A particle in a polyomino of 14 squares with one partition

· A · · ·
B C D E ·
F G H I ·
J K L M N

A to N are unit squares. A wall of zero thickness stands between I and M. Bound the lowest eigenvalue λ of the continuum −∇² in the lettered region, with ψ = 0 on its walls. Then bound the probabilities of some well-occupied squares.

Bounds, including those on probabilities, are rounded outwards (lower ones down, upper ones up). Gaps and the probabilities' ranges come from the printed bounds.

Enlarging the region lowers λ, so the enclosing 5×4 box gives λ ≥ π²(1/25 + 1/16) ≥ 1.011. Rounding it into a disc of the same area 14 also lowers it (Faber–Krahn), so λ ≥ 2.4048²π/14 ≥ 1.297. Along a wall-to-wall chord of length ℓ, the kinetic energy is at least π²/ℓ² per unit probability. Summed over the axis-parallel chords through a point, 1/ℓ² is 1/25 + 1/16 = 41/400 in K; 1/16 + 1/16 = 1/8 in C and G; 1/25 + 1/9 = 34/225 in J and L; 1/16 + 1/9 = 25/144 in B, D, F and H; 1/16 + 1/4 = 5/16 in E and I; 1/25 + 1 = 26/25 in M and N; and no less in A. So λ ≥ 41π²/400 ≥ 1.011.

The inscribed 3×3 rectangle BCDFGHJKL gives λ ≤ 2π²/9 ≤ 2.194. A better trial state mixes the normalized ground states of two rectangles, each extended by zero: u₁ on BCDFGHJKL (3×3, level 2.194) and u₂ on BCDEFGHI (4×2, level 3.085). Where they overlap, (∫uᵢuⱼ, ∫∇uᵢ·∇uⱼ) is (0.722, 1.24) for u₁u₂. These are rounded to the safe side, and ψ = 10u₁ + 3u₂ has ∫ψ² ≥ 152.32 and ∫|∇ψ|² ≤ 321.565, so λ ≤ 2.112.

Hersch's method gives each shared edge its own number p, and adds p∫ψ² over that edge to the energy on one side and −p∫ψ² on the other, which changes nothing in total. Each square then separates into intervals with these Robin coefficients at their ends (∞ at walls), and λ is at least the lowest square's level. The table gives each interval's two coefficients and its ground state, with rounded constants and coordinates measured within the square, and adds up the exact levels, each rounded down.

square | x ends: ground state | y ends: ground state | level ≥
A | (∞, ∞): sin(πx) | (−2.86, ∞): sinh(2.84(1−y)) | 9.869 − 8.069 = 1.800
B | (∞, −0.95): sin(0.385x) | (−0.39, ∞): sin(1.27(1−y)) | 0.148 + 1.622 = 1.770
C | (0.95, 0.38): cos(1.07x − 0.73) | (−0.44, 2.86): sin(0.794(1−y) + 0.27) | 1.141 + 0.630 = 1.771
D | (−0.38, 0.87): sin(0.370(1−x) + 0.40) | (−0.39, ∞): sin(1.27(1−y)) | 0.136 + 1.622 = 1.758
E | (−0.87, ∞): sin(0.616(1−x)) | (−0.49, ∞): sin(1.18(1−y)) | 0.380 + 1.382 = 1.762
F | (∞, −0.71): sin(0.906x) | (0.64, 0.39): cos(0.968y − 0.58) | 0.821 + 0.936 = 1.757
G | (0.71, 0.17): cos(0.874x − 0.68) | (0.65, 0.44): cos(0.995y − 0.58) | 0.764 + 0.990 = 1.754
H | (−0.17, 1.48): sin(0.852(1−x) + 0.52) | (0.77, 0.39): cos(1.02y − 0.65) | 0.725 + 1.031 = 1.756
I | (−1.48, ∞): sinh(1.26(1−x)) | (∞, 0.49): sin(1.83y) | −1.586 + 3.356 = 1.770
J | (∞, −0.73): sin(0.876x) | (∞, −0.64): sin(1.00y) | 0.767 + 1.005 = 1.772
K | (0.73, 0.18): cos(0.888x − 0.69) | (∞, −0.65): sin(0.990y) | 0.788 + 0.979 = 1.767
L | (−0.18, 2.84): sin(1.05(1−x) + 0.35) | (∞, −0.77): sin(0.812y) | 1.096 + 0.659 = 1.755
M | (−2.84, 2.86): sinh(2.84(1−x) + 2.8) | (∞, ∞): sin(πy) | −8.066 + 9.869 = 1.803
N | (−2.86, ∞): sinh(2.84(1−x)) | (∞, ∞): sin(πy) | −8.069 + 9.869 = 1.800

Hence λ ≥ 1.754, set by G. Subdividing tightens this. Each row below uses the optimal p on its grid for the lower bound, and Rayleigh–Ritz with piecewise biquadratic functions for the upper one. Graded parts grow as 1:3:5:… from both ends.

parts per side | numbers p | functions | lower | upper | gap/upper | time
1 | 18 | 37 | 1.760 | 1.874 | 6.1% | 9 ms
2 equal | 92 | 185 | 1.784 | 1.857 | 3.9% | 30 ms
4 equal | 408 | 817 | 1.809 | 1.849 | 2.2% | 50 ms
8 equal | 1712 | 3425 | 1.824 | 1.845 | 1.1% | 0.2 s
8 graded | 1712 | 3425 | 1.8333 | 1.8419 | 0.47% | 0.2 s
16 graded | 7008 | 14017 | 1.8385 | 1.8412 | 0.15% | 0.9 s

The certificate's 1.754 closes 84% of the gap between Faber–Krahn's 1.297 and the upper bound 1.8412.

Add a potential ±v where the ground state has probability P. As a trial state it gives λ(±v) ≤ λ ± vP, so with λ ≤ 1.8412, Hersch's lower bounds on λ(+v) and λ(−v) confine P.

place | v | λ(+v) ≥ | λ(−v) ≥ | proved range of P | best trial state
G | 0.5 | 1.9807 | 1.6823 | 27.9% to 31.8% | 29.9%
H | 0.5 | 1.9277 | 1.7340 | 17.3% to 21.5% | 19.3%
C | 0.5 | 1.8974 | 1.7683 | 11.2% to 14.6% | 12.9%
K | 0.5 | 1.8777 | 1.7911 | 7.3% to 10.1% | 8.7%